Casimir bounds for a Heisenberg magnet on a graph of six sites and ten bonds

Site i has spin sᵢ and spin vector Sᵢ (ħ = 1). Enclose the lowest eigenvalue E₀ of
  (a) H = S₁·S₂ + S₁·S₃ + S₁·S₄ + S₂·S₃ + S₂·S₄ + S₃·S₅ + S₃·S₆ + S₄·S₅ + S₄·S₆ + S₅·S₆, with all spins 1/2
  (b) H = S₁·S₂ + S₁·S₃ + S₁·S₄ + S₂·S₃ + S₂·S₄ + S₃·S₅ + S₃·S₆ + S₄·S₅ + S₄·S₆ + S₅·S₆, with all spins 3/2
  (c) H = S₁·S₂ + S₁·S₃ + S₁·S₄ + S₂·S₃ + S₂·S₄ + S₃·S₅ + S₃·S₆ + S₄·S₅ + S₄·S₆ + S₅·S₆, with spin 1/2 on sites 1, 2, 5 and 6; 1 on sites 3 and 4

(a) Giving each term its own lowest eigenvalue, E₀ ≥ −15/2. Larger blocks can do better, and the addition of angular momenta solves some of them.

If the spins of two groups of sites add up to p ≥ q, the scalar product of their spin vectors is at least −q(p + 1). Allowing stars (a site with some of its neighbours), write H as the sum of the left sides in
  (1/2)S₁·(S₂ + S₃ + S₄) ≥ −(1/2)·(1/2)·(5/2) = −5/8
  (1/2)S₂·(S₁ + S₃ + S₄) ≥ −5/8
  (1/2)S₃·(S₁ + S₂ + S₅ + S₆) ≥ −(1/2)·(1/2)·3 = −3/4
  (1/2)S₄·(S₁ + S₂ + S₅ + S₆) ≥ −3/4
  (1/2)S₅·(S₃ + S₄ + S₆) ≥ −5/8
  (1/2)S₆·(S₃ + S₄ + S₅) ≥ −5/8
The shared terms add up: 1/2 + 1/2 = 1 for S₁·S₂, S₁·S₃, S₁·S₄, S₂·S₃, S₂·S₄, S₃·S₅, S₃·S₆, S₄·S₅, S₄·S₆, S₅·S₆. So E₀ ≥ −4.

Over all pairs of a group with total spin S, Σ Sᵢ·Sⱼ = [S(S+1) − Σ sᵢ(sᵢ+1)]/2. Allowing fully connected groups, write H as the sum of the left sides in
  S₃·(S₁ + S₂ + S₅ + S₆) ≥ −(1/2)·3 = −3/2
  S₁·S₂ + S₁·S₄ + S₂·S₄ ≥ (3/4 − 3·(3/4))/2 = −3/4
  S₄·S₅ + S₄·S₆ + S₅·S₆ ≥ −3/4
So E₀ ≥ −3. Allowing bipartite blocks (two groups with every bond between them) gains nothing.

For an upper bound, take the state with
  S₁ + S₂ (spin 1) and S₃ + S₄ (spin 1) coupled to spin 0, with scalar product −2
  the singlet S₅·S₆ = −3/4
In a group of sites at its largest spin p, Sᵢ acts as sᵢ/p times the group's spin, and an inner bond gives sᵢsⱼ. A bond between separate factors of the state gives ⟨Sᵢᶻ⟩⟨Sⱼᶻ⟩. This gives ⟨H⟩ = 1/4 − 1/2 − 1/2 − 1/2 − 1/2 − 3/4 = −5/2 = −2.5.

Hence −3 ≤ E₀ ≤ −2.5, a gap of 20% of the trial energy's depth below the spectrum's mean (at 0). Numerically (uncertified) E₀ ≈ −2.5000, so the lower bound has all of the slack.

(b) Term by term, E₀ ≥ −75/2.

Allowing stars, write H as the sum of the left sides in
  (1/2)S₁·(S₂ + S₃ + S₄) ≥ −(1/2)·(3/2)·(11/2) = −33/8
  (1/2)S₂·(S₁ + S₃ + S₄) ≥ −33/8
  (1/2)S₃·(S₁ + S₂ + S₅ + S₆) ≥ −(1/2)·(3/2)·7 = −21/4
  (1/2)S₄·(S₁ + S₂ + S₅ + S₆) ≥ −21/4
  (1/2)S₅·(S₃ + S₄ + S₆) ≥ −33/8
  (1/2)S₆·(S₃ + S₄ + S₅) ≥ −33/8
Here 1/2 + 1/2 = 1 for S₁·S₂, S₁·S₃, S₁·S₄, S₂·S₃, S₂·S₄, S₃·S₅, S₃·S₆, S₄·S₅, S₄·S₆, S₅·S₆. So E₀ ≥ −27.

Allowing fully connected groups, write H as the sum of the left sides in
  S₃·(S₁ + S₂ + S₅ + S₆) ≥ −(3/2)·7 = −21/2
  S₁·S₂ + S₁·S₄ + S₂·S₄ ≥ (3/4 − 3·(15/4))/2 = −21/4
  S₄·S₅ + S₄·S₆ + S₅·S₆ ≥ −21/4
So E₀ ≥ −21. Allowing bipartite blocks gains nothing.

For an upper bound, take the state with
  S₁ + S₂ + S₅ + S₆ (spin 6) and S₃ + S₄ (spin 3) coupled to spin 3 up, with scalar product −21 and ⟨S₁ᶻ⟩ = ⟨S₂ᶻ⟩ = ⟨S₅ᶻ⟩ = ⟨S₆ᶻ⟩ = 21/16, ⟨S₃ᶻ⟩ = ⟨S₄ᶻ⟩ = −9/8
The moments follow from a rule: if spins p and q are coupled to total spin S with Sᶻ = S, the first has the mean z component [S(S+1) + p(p+1) − q(q+1)]/(2S + 2). This gives ⟨H⟩ = 9/4 − 21/8 − 21/8 − 21/8 − 21/8 − 21/8 − 21/8 − 21/8 − 21/8 + 9/4 = −33/2 = −16.5.

Hence −21 ≤ E₀ ≤ −16.5, a gap of 27% of the trial energy's depth below the spectrum's mean (at 0). Numerically E₀ ≈ −16.5000, so the lower bound has all of the slack.

(c) Term by term, E₀ ≥ −19/2.

Allowing stars, write H as the sum of the left sides in
  (1/2)S₁·(S₂ + S₃ + S₄) ≥ −(1/2)·(1/2)·(7/2) = −7/8
  (1/2)S₂·(S₁ + S₃ + S₄) ≥ −7/8
  (1/2)S₃·(S₁ + S₂ + S₅ + S₆) ≥ −(1/2)·1·3 = −3/2
  (1/2)S₄·(S₁ + S₂ + S₅ + S₆) ≥ −3/2
  (1/2)S₅·(S₃ + S₄ + S₆) ≥ −7/8
  (1/2)S₆·(S₃ + S₄ + S₅) ≥ −7/8
Here 1/2 + 1/2 = 1 for S₁·S₂, S₁·S₃, S₁·S₄, S₂·S₃, S₂·S₄, S₃·S₅, S₃·S₆, S₄·S₅, S₄·S₆, S₅·S₆. So E₀ ≥ −13/2 = −6.5. Allowing fully connected groups gains nothing. Allowing bipartite blocks gains nothing.

For an upper bound, take the state with
  S₁ + S₂ + S₅ + S₆ (spin 2) and S₃ + S₄ (spin 2) coupled to spin 0, with scalar product −6
This gives ⟨H⟩ = 1/4 − 3/4 − 3/4 − 3/4 − 3/4 − 3/4 − 3/4 − 3/4 − 3/4 + 1/4 = −11/2 = −5.5.

Hence −6.5 ≤ E₀ ≤ −5.5, a gap of 18% of the trial energy's depth below the spectrum's mean (at 0). Numerically E₀ ≈ −5.5000, so the lower bound has all of the slack.